Sums of squares for a spin-½ chain with XZX, XZ, ZX and YY terms

Each site n ∈ ℤ has a spin ½, with Pauli matrices Xₙ, Yₙ, Zₙ, and

H = Σₙ [XₙZₙ₊₁Xₙ₊₂ − XₙZₙ₊₁ − ZₙXₙ₊₁ + 2 YₙYₙ₊₁].

Bound the ground-state energy per site, e, by writing H as a constant plus squares.

Bounds are rounded outwards (lower ones down, upper ones up), but values after ≈ are rounded to the nearest. Gaps come from the printed numbers, unless stated otherwise.

Term by term, e ≥ −5. Anticommuting terms do better, with a term shared among its translates where that helps: (−0.5X₁Z₂ − 0.5X₂Z₃)² = 0.5, (−0.5Z₁X₂ − 0.5Z₂X₃)² = 0.5 and (X₁Z₂X₃ + 2Y₃Y₄)² = 5, so e ≥ −√0.5 − √0.5 − √5 ≥ −3.651.

A square A†A has a nonnegative mean, and a Pauli string's lies in [−1, 1]. Write ≃ for equality once summed over translates.
A = 3 + 2Y₃Y₄ + 2X₁Z₂X₃ has A†A = 17 + 12Y₃Y₄ + 12X₁Z₂X₃ ≃ 17 + 12Y₁Y₂ + 12X₁Z₂X₃.
B = 1 − X₁Z₂ + Y₁Y₂ − Z₁X₂ has B†B = 4 − 4X₁Z₂ + 4Y₁Y₂ − 4Z₁X₂.
The summand of H is then ≃ (1/12) A†A + (1/4) B†B − 29/12, so e ≥ −29/12 ≈ −2.4167.

A better choice:
C = 6 + 5Y₃Y₄ − Z₃X₄ + 4X₁Z₂X₃ has C†C = 78 − 10X₃Z₄ + 60Y₃Y₄ − 12Z₃X₄ + 48X₁Z₂X₃ ≃ 78 − 10X₁Z₂ + 60Y₁Y₂ − 12Z₁X₂ + 48X₁Z₂X₃.
D = 6 − X₂Z₃ + 4Y₂Y₃ − Y₁Y₃ + 4X₃Z₄X₅ has D†D = 70 − 8Y₁Y₂ − 12X₂Z₃ + 48Y₂Y₃ − 8Z₂X₃ − 12Y₁Y₃ + 48X₃Z₄X₅ ≃ 70 − 12X₁Z₂ + 40Y₁Y₂ − 8Z₁X₂ − 12Y₁Y₃ + 48X₁Z₂X₃.
E = 3 − 4X₂Z₃ + 4Y₂Y₃ − 4Z₂X₃ + Y₁Y₃ has E†E = 58 + 8Y₁Y₂ − 56X₂Z₃ + 56Y₂Y₃ − 56Z₂X₃ + 6Y₁Y₃ ≃ 58 − 56X₁Z₂ + 64Y₁Y₂ − 56Z₁X₂ + 6Y₁Y₃.
The summand of H is then ≃ (1/72) C†C + (1/144) D†D + (1/72) E†E − 19/8, so e ≥ −19/8 ≈ −2.3750.

Matrix-product states of bond dimension χ give e ≤ −2.001 (χ = 2), −2.066 (χ = 4), −2.135 (χ = 8) and −2.139 (χ = 16 to 32). From its unrounded means, the best has ⟨C†C⟩ = 9.2, ⟨D†D⟩ = 9.4 and ⟨E†E⟩ = 3.1. With their weights these contribute 0.128 + 0.065 + 0.043 = 0.236, which up to rounding is its excess over −19/8. The best product state found has −2.000, which puts the correlation energy at about 0.139. Gaps to −2.139 below are fractions of that.

A semidefinite program finds the best squares built from all strings, of limited length, in a window of sites, with leftover terms of H bounded by their size:

most factors | most sites spanned | window | strings | e ≥ | gap | time
1 | 1 | 4 | 13 | −5 | 21× | 0.01 s
1 | 1 | 12 | 37 | −5 | 21× | 0.02 s
2 | 2 | 4 | 40 | −2.309 | 122% | 0.03 s
2 | 2 | 10 | 112 | −2.264 | 90% | 0.3 s
2 | 3 | 6 | 100 | −2.263 | 89% | 0.2 s
3 | 3 | 4 | 112 | −2.264 | 90% | 0.2 s
3 | 3 | 6 | 208 | −2.261 | 88% | 2 s
2 | 3 | 10 | 184 | −2.238 | 71% | 3 s

So −2.238 ≤ e ≤ −2.139. The lower bound comes from the row (2, 3, 10), by a separate certificate that is not printed. The row (2, 3, 6) falls from −2.263 to −2.278 when the squares may not use Xₙ anywhere, −2.272 without Zₙ, −2.267 without YₙXₙ₊₁, −2.267 without XₙYₙ₊₁, −2.266 without ZₙYₙ₊₁ and −2.266 without YₙZₙ₊₁. Dropping XₙZₙ₊₁ or ZₙXₙ₊₁ alone widens its unrounded gap by under 2%. Other strings, which it uses no more than these, were not tested.

uncertified mean | best row's optimum | trial state
XₙZₙ₊₁Xₙ₊₂ | −0.443 | −0.291
XₙZₙ₊₁ | 0.030 | 0.016
ZₙXₙ₊₁ | 0.030 | 0.016
YₙYₙ₊₁ | −0.867 | −0.909
YₙYₙ₊₂ | 0.767 | 0.836